Weighted clusters for the transverse-field Ising model on a modulated square lattice, J = (−0.4, 1, 0.5), h = 0.4

Spins 1/2 with Pauli matrices X, Y, Z sit on an infinite square lattice with a periodic pattern of couplings. Its 2D cell has two sites (A, B), and A(1,0) is A shifted by (1,0) cells. Each cell's four bonds form three symmetry classes:
class 1, J₁ = −0.4: A–A(1,0) (making chains)
class 2, J₂ = 1: B–B(1,0) (making chains)
class 3, J₃ = 0.5: A–B, A–B(0,1) (making chains)
H = Σ J ZᵢZⱼ − h Σ Xᵢ counts each bond once, with h = 0.4. Bound the ground-state energy per site, e.

Bounds are rounded outwards (lower ones down, upper ones up), and a tiny safety margin can shift even round values. Gaps and percentages come from the printed numbers.

Let z₁, z₂, z₃ be the means of ⟨ZZ⟩ over each class and x(A), x(B) those of ⟨X⟩ over each letter's sites. Then e = −0.2 z₁ + 0.5 z₂ + 0.5 z₃ − 0.2 x(A) − 0.2 x(B). A site's X term anticommutes with its half of its bonds, of norm 0.9 at an A site and 1.5 at a B site. Their squares add, so e ≥ −(1/2)√(0.4² + 0.9²) − (1/2)√(0.4² + 1.5²) ≥ −1.2687.

Any state bounds e from above. These repeat a unit along the given cell vectors, perhaps with commuting or disjoint gates on top, so that interval arithmetic can evaluate them on the infinite lattice.
optimized unit | repeated by | e ≤
four unentangled spins | (2,0) (0,1) | −0.9097
four spins with 8 commuting gates exp(−iθSᶻSᶻ), one a bond, in local axes | (2,0) (0,1) | −0.9169
one 16-site and one 4-site cluster | (4,−1) (2,2) | −0.9155
one 16-site cluster joined by four 4-site gates | (4,0) (0,2) | −0.9175

For Anderson's cluster bound, spread one cell's total couplings, −0.4 for z₁, 1 for z₂, 1 for z₃, −0.4 for x(A) and −0.4 for x(B), over the matching terms in a cluster, to make an operator W. Averaged over its symmetry copies, ⟨W⟩ = 2e in the ground state, so e ≥ λ/2 for its lowest eigenvalue λ. The weights can be tuned, and other terms added with weights that cancel over equivalent places, since neither changes that average. These are five of 32 clusters tried with tuned weights, each the best trade-off of bound and simplicity in its size range, except III, picked as a weaker contrast:
I, a class-3 bond with four of its six neighbours: A, B, A(1,0), A(−1,0), B(1,0), B(−1,0)
II, a square with four of its eight neighbours: A, B, B(1,0), A(1,0), A(−1,0), A(2,0), B(−1,0), B(2,0)
III, a class-2 bond with its six neighbours: B, B(1,0), B(−1,0), B(2,0), A, A(1,0), A(0,−1), A(1,−1)
IV, B with its four neighbours and six further sites: B, A, A(0,−1), B(1,0), B(−1,0), B(0,1), B(0,−1), A(1,0), A(−1,0), A(1,−1), A(−1,−1)
V, B with its four neighbours and eight further sites: B, A, A(0,−1), B(1,0), B(−1,0), B(0,1), B(0,−1), B(2,0), B(−2,0), A(1,0), A(−1,0), A(1,−1), A(−1,−1)

The table has certified lower bounds on e, with the number of free weights in brackets. The gap is from a row's best bound to the best trial state's energy, relative to that energy's magnitude, 0.9175.
cluster | sites | bonds by class | equal weights | tuned weights | added pair terms | added three-site terms | gap | seconds
I | 6 | 2+2+3 | −0.9526 | −0.9216 (3) | −0.9213 (8) | −0.9206 (22) | 0.34% | 0.2
II | 8 | 3+3+4 | −0.9346 | −0.9193 (5) | −0.9193 (20) | −0.9193 (84) | 0.20% | 0.8
III | 8 | 2+3+4 | −0.9308 | −0.9230 (2) | −0.9226 (7) | −0.9226 (23) | 0.56% | 0.5
IV | 11 | 4+2+8 | −1.0177 | −0.9185 (5) | −0.9185 (18) | −0.9184 (79) | 0.098% | 43
V | 13 | 4+4+8 | −1.0094 | −0.9185 (7) | −0.9184 (31) | not run | 0.098% | 15
On IV, tuned weights close 99% of the gap from −1.0177, added pair terms none and added three-site terms 0.10%. The 6 sites of I beat the 8 of III by 0.002.

Number the sites of II from 1 to 8. Each row's terms share its weight evenly.
for | terms | equal weight | mean in a ground state of that W | tuned weight
z₁ | 1–4 | −2/15 | 0.125 | −0.2
z₁ | 1–5, 4–6 | −4/15 | −0.241 | −0.2
z₂ | 2–3 | 1/3 | −0.972 | 0.54
z₂ | 2–7, 3–8 | 2/3 | −0.960 | 0.46
z₃ | 1–2, 3–4 | 0.5 | −0.393 | 0.84
z₃ | 5–7, 6–8 | 0.5 | −0.816 | 0.16
x(A) | 1, 4 | −0.2 | 0.832 | −0.4
x(A) | 5, 6 | −0.2 | 0.540 | 0
x(B) | 2, 3 | −0.2 | 0.157 | −0.31
x(B) | 7, 8 | −0.2 | 0.214 | −0.09
Equal weights let z₃ be −0.816 on 5–7 but −0.393 on the equivalent 1–2. Tuning gives these two terms the weights 0.080 and 0.42, and both means become −0.649 in a mixture of the tuned W's lowest states. With these rounded weights, interval Cholesky factorization proves W ≥ −1.8389, so e ≥ −0.9195. The table's −0.9193 comes from a separate certificate, with the weights tuned to seven decimals.

The best lower bound is the table's entry for IV with added three-site terms, whose certificate isn't printed. So −0.9184 ≤ e ≤ −0.9175. Diagonalizing 16 sites with periods (4,0) (0,2) gives an uncertified −0.9177.

Retuning cluster IV, without added terms, at other values of h gives these bounds, beside some of its uncertified means:
h | e ≥ | x(A) | x(B)
0 | −0.8001 | 0.00 | 0.00
0.2 | −0.8401 | 0.58 | 0.07
0.6 | −1.0162 | 0.80 | 0.27
0.8 | −1.1317 | 0.85 | 0.40
1.2 | −1.4205 | 0.92 | 0.69
Used as a trial state at another h, the original ground state has energy e + (−0.5 x(A) − 0.5 x(B))(h − 0.4), which can't be below that row's bound. Since e ≤ −0.9175, h = 0.6 gives 0.5 x(A) + 0.5 x(B) ≤ (−1.0162 + 0.9175)/(−0.2) ≤ 0.494 and h = 0.2 gives 0.5 x(A) + 0.5 x(B) ≥ (−0.8401 + 0.9175)/0.2 ≥ 0.387.